Jaynes–Cummings–Hubbard model on the checkerboard lattice at filling 1/2

Each site of the infinite checkerboard lattice (a square lattice with both diagonals in every second square) holds any number of photons a, and one two-level atom with lowering operator σ, so that n = a†a + σ†σ counts excitations. A site has 4 square bonds and 2 diagonal bonds.
H = −Σ_square K_ij − ¼ Σ_diagonal K_ij + Σ u_i, with K_ij = a_i†a_j + h.c. and u = 6σ†σ − 12(a†σ + σ†a).
Bound e, the lowest energy per site at mean density ⟨n⟩ = 1/2.

Bounds and percentage ranges are rounded outwards (lower ends down, upper ends up). Gaps and other percentages come from the printed numbers.

Anderson's bound writes H as a sum of overlapping cluster Hamiltonians h, each at least its lowest level. A chemical potential handles the density: replacing u by v = u + 11.1n shifts e by 5.55. Each h conserves N = Σ n, so small N can be diagonalized (levels at or near the minimum are rounded down, to certified floors). For the tail of large N, h is bounded by a sum of one-site floors, since ±K_ij ≤ n_i + n_j, and a tangent to the lower polariton, 3 − √(9 + 144n), gives u ≥ −49/12 − (16/3)n.
A square bond has h = −K₁₂ + (2/9)(v₁ + v₂). On |σ, σ⟩, |a, σ⟩, |a, a⟩, |aσ, 0⟩, |a², 0⟩ (symmetrized) it is [7.6, −(8/3)√2, 0, 0, 0; −(8/3)√2, 94/15, −(8/3)√2, −1, 0; 0, −(8/3)√2, 74/15, 0, −2; 0, −1, 0, 94/15, −(8/3)√2; 0, 0, −2, −(8/3)√2, 74/15]. For N = 0…5 the lowest levels are 0, −0.2774, −0.263, 0.048, 0.529, 1.121. For whole n the floor is (38/135)n − 49/54 ≥ 0.27n − 49/54 on each end, so h ≥ 0.27N − 49/27, which is at least −0.1949 from N = 6 on.
A diagonal bond has 1/4 times the h of a square bond.
So e ≥ −5.55 + 2 × (−0.2774) − 0.0694 ≥ −6.175.

Trial states bound e from above. The best Gutzwiller product of one-site states that was found has probabilities P(0), P(1), … ≈ 0.559, 0.385, 0.052, 0.004, <0.001, … with |⟨a⟩| = 0.59 and |⟨σ⟩| = 0.33. From its unrounded amplitudes, on-site energy −4.351 and hopping −1.566 give e ≤ −5.917. Products of clusters of 2 sites, holding 1/4 of the square bonds, give −5.919. Those of 3 sites, holding 1/3 of the square bonds and 1/3 of the diagonal bonds, give −5.921.

In the table, a cluster's bonds first have equal weights within a class, each with its share of its ends. Then each u, n and bond gets its own weight. The chemical potential is optimized for every entry. Sectors up to the listed N (lower for a row's smaller clusters) are certified one by one, on symmetric states, which hold the lowest level by Perron–Frobenius. A 4-clique is four mutually bonded sites. Gaps from the reweighted bounds to −5.921 are relative to T = 1.56, the size of the hopping energy in the cluster product.
clusters | sites | N ≤ | states in the largest sector | e ≥ (equal) | e ≥ (reweighted) | gap | seconds
bonds | 2, 2 | 18 | 37 | −6.175 | −6.175 | 16% | 0.1
pairs of adjacent bonds of one class | 3, 3 | 10 | 211 | −6.047 | −6.047 | 8.1% | 0.5
triangles | 3 | 10 | 211 | −6.045 | −6.045 | 7.9% | 0.3
4-rings + diagonal bonds | 4, 2 | 12 | 666 | −6.053 | −6.050 | 8.3% | 0.5
4-cliques | 4 | 12 | 666 | −6.036 | −6.036 | 7.4% | 0.2

At the optimum the 4-site cluster has N = 2, and P(n) ≈ 0.532, 0.436, 0.032, <0.001, …, against 0.558, 0.388, 0.051, 0.003, <0.001, … in the cluster product. Thus −6.036 ≤ e ≤ −5.921, and the Gutzwiller bound is too high by 0.25% to 7.7% of T.

With the hopping scaled by s, using reweighted 4-cliques:
s | e ≥ | Gutzwiller e ≤
1/4 | −4.962 | −4.898
1/2 | −5.291 | −5.191
3/4 | −5.653 | −5.538
5/4 | −6.435 | −6.318
3/2 | −6.847 | −6.734
2 | −7.703 (limited by the tail) | −7.601
As e is concave in s, the true hopping energy at s = 1 is at least (−7.703 + 5.921)/1 = −1.782 and at most (−5.921 + 4.962)/0.75 < −1.278.